Ternary alloy on the checkerboard lattice: how to share the energy among clusters

The infinite checkerboard lattice consists of the integer points (x, y) with x + y odd, with metric R² = x² + y². Only symmetries that also keep the grid of points with x and y both even count. Each site holds an atom X, Y or Z. An X or Y has the energy −μ, and a pair of them has V, labelled by its symmetry class and species. Z has no energy.

class | R² | example | pairs per site
1 | 2 | (1,0) to (0,1) | 2
2 | 4 | (−1,0) to (1,0) | 1

Bound the ground-state energy per site, E₀, for (V₁_XX, V₁_YY, V₁_XY, V₂_XX, V₂_YY, V₂_XY, μ_X, μ_Y) = (5, 4, 1, 2, 2, 1, 10, 6), (6, 4, 2, 1, 1, −3, 1, 5) and (8, 6, 2, 3, 5, −3, 4, 17).

With θ and P the fractions of sites and of ordered pairs that hold those species, the energy per site is E = 2V₁_XX P₁_XX + 2V₁_YY P₁_YY + 4V₁_XY P₁_XY + V₂_XX P₂_XX + V₂_YY P₂_YY + 2V₂_XY P₂_XY − μ_X θ_X − μ_Y θ_Y. If a cluster's energy ε averages to E over its symmetry images, then E₀ ≥ min ε. Equal shares divide each coefficient by the number of such terms in the cluster. Optimized shares, from a linear program, move weight between terms that are congruent under the lattice's symmetries. Consistent marginals also allow differences of congruent products that are not in H, which average to zero too. Every bound is checked exactly on all states. The clusters need not be nested, and a site's letter also stands for its value.

sites | cluster | terms in θ_X, θ_Y, P₁_XX, P₁_YY, P₁_XY, P₂_XX, P₂_YY, P₂_XY | states up to symmetry
4 | a (0,−1), b (−1,0), c (1,0), d (0,1) | 4, 4, 4, 4, 8, 2, 2, 4 | 21
5 | a (0,−1), b (2,−1), c (1,0), d (0,1), e (2,1) | 5, 5, 4, 4, 8, 2, 2, 4 | 81
6 | a (1,0), b (3,0), c (0,1), d (4,1), e (1,2), f (3,2) | 6, 6, 4, 4, 8, 2, 2, 4 | 216
7 | a (0,−1), b (2,−1), c (−1,0), d (1,0), e (3,0), f (0,1), g (2,1) | 7, 7, 8, 8, 16, 4, 4, 8 | 648

The 4-site cluster can be checked by hand. The table below lists its states up to symmetry, with their sums of the terms in θ_X, θ_Y, P₁_XX, P₁_YY, P₁_XY, P₂_XX, P₂_YY, P₂_XY, and their energies.
For (5, 4, 1, 2, 2, 1, 10, 6), equal shares for (θ_X, θ_Y, P₁_XX, P₁_YY, P₁_XY, P₂_XX, P₂_YY, P₂_XY) are (−5/2, −3/2, 5/2, 2, 1/2, 1, 1, 1/2), which gives ε₁ ≥ −9/2.
For (6, 4, 2, 1, 1, −3, 1, 5), equal shares are (−1/4, −5/4, 3, 2, 1, 1/2, 1/2, −3/2), which gives ε₂ ≥ −3.
For (8, 6, 2, 3, 5, −3, 4, 17), equal shares are (−1, −17/4, 4, 3, 1, 3/2, 5/2, −3/2), which gives ε₃ ≥ −7.

abcd | sums of its terms | 2ε₁ | 4ε₂ | 4ε₃
ZZZZ | 0, 0, 0, 0, 0, 0, 0, 0 | 0 | 0 | 0
ZZZX | 1, 0, 0, 0, 0, 0, 0, 0 | −5 | −1 | −4
ZZZY | 0, 1, 0, 0, 0, 0, 0, 0 | −3 | −5 | −17
ZZXX | 2, 0, 1, 0, 0, 0, 0, 0 | −5 | 10 | 8
ZZXY | 1, 1, 0, 0, 1, 0, 0, 0 | −7 | −2 | −17
ZZYY | 0, 2, 0, 1, 0, 0, 0, 0 | −2 | −2 | −22
ZXXZ | 2, 0, 0, 0, 0, 1, 0, 0 | −8 | 0 | −2
ZXXX | 3, 0, 2, 0, 0, 1, 0, 0 | −3 | 23 | 26
ZXXY | 2, 1, 0, 0, 2, 1, 0, 0 | −9 | 3 | −11
ZXYZ | 1, 1, 0, 0, 0, 0, 0, 1 | −7 | −12 | −27
ZXYX | 2, 1, 1, 0, 1, 0, 0, 1 | −6 | 3 | −11
ZXYY | 1, 2, 0, 1, 1, 0, 0, 1 | −5 | −5 | −28
ZYYZ | 0, 2, 0, 0, 0, 0, 1, 0 | −4 | −8 | −24
ZYYX | 1, 2, 0, 0, 2, 0, 1, 0 | −7 | −1 | −20
ZYYY | 0, 3, 0, 2, 0, 0, 1, 0 | 1 | 3 | −17
XXXX | 4, 0, 4, 0, 0, 2, 0, 0 | 4 | 48 | 60
XXXY | 3, 1, 2, 0, 2, 1, 0, 1 | −3 | 20 | 11
XXYY | 2, 2, 1, 1, 2, 0, 0, 2 | −3 | 4 | −18
XYYX | 2, 2, 0, 0, 4, 1, 1, 0 | −8 | 8 | −10
XYYY | 1, 3, 0, 2, 2, 0, 1, 1 | −1 | 4 | −19
YYYY | 0, 4, 0, 4, 0, 0, 2, 0 | 8 | 16 | 0

For (5, 4, 1, 2, 2, 1, 10, 6), take species Y at (0,1); species Z at (0,3); otherwise species X, with periods (2,2), (2,−2) (4-site √2×√2 cell). Its moments (θ_X, θ_Y, P₁_XX, P₁_YY, P₁_XY, P₂_XX, P₂_YY, P₂_XY) are (1/2, 1/4, 0, 0, 1/4, 1/2, 0, 0), so E₀ ≤ −9/2. The table gives a lowest state of each cluster under equal shares, and its lower bounds. Gaps, in brackets, are relative to the ordering energy (a uniformly random configuration’s energy minus this one’s), −20/9 + 9/2 = 41/18. Consistent marginals gain nothing over optimized shares on these clusters. An entry “same” repeats the bound to its left.

sites | lowest state | equal | optimized
4 | ZXXY | −9/2 | same
5 | XXZXX | −6 (66%) | −9/2
6 | ZXXZZX | −5 (22%) | same
7 | XXYZYXX | −38/7 (41%) | −9/2

So E₀ = −9/2. On 5 sites equal shares pick XXZXX, which, averaged over the cluster's symmetries, gives ⟨cˣ⟩ = 0 but ⟨aˣ⟩ = 1 (aˣ is 1 if a holds X, and otherwise 0), although these are congruent.

For (6, 4, 2, 1, 1, −3, 1, 5), take species Y at (1,0); species X at (1,2); otherwise species Z, with periods (2,2), (2,−2) (4-site √2×√2 cell). Its moments are (1/4, 1/4, 0, 0, 0, 0, 0, 1/4), so E₀ ≤ −3. Gaps, in brackets, are relative to the ordering energy, 2/3 + 3 = 11/3. Consistent marginals gain nothing over optimized shares on these clusters.

sites | lowest state | equal | optimized
4 | ZXYZ | −3 | same
5 | XXZYY | −27/5 (65%) | −3
6 | XYZZXY | −5 (55%) | −3
7 | XXZZZYY | −45/14 (5.8%) | −3

So E₀ = −3.

For (8, 6, 2, 3, 5, −3, 4, 17), take species X at (1,0); species Z at (0,1); otherwise species Y, with periods (2,2), (2,−2) (4-site √2×√2 cell). Its moments are (1/4, 1/2, 0, 1/4, 1/8, 0, 0, 1/4), so E₀ ≤ −7. Gaps, in brackets, are relative to the ordering energy, −25/9 + 7 = 38/9. Consistent marginals gain nothing over optimized shares on these clusters.

sites | lowest state | equal | optimized
4 | ZXYY | −7 | same
5 | XXZYY | −57/5 (104%) | −51/7 (6.8%)
6 | XYYZXY | −65/6 (91%) | −19/2 (59%)
7 | XXYZYYY | −117/14 (32%) | −7

So E₀ = −7.

The linear programs for the two largest clusters took 0.08 s on 6 sites and 0.2 s on 7 sites.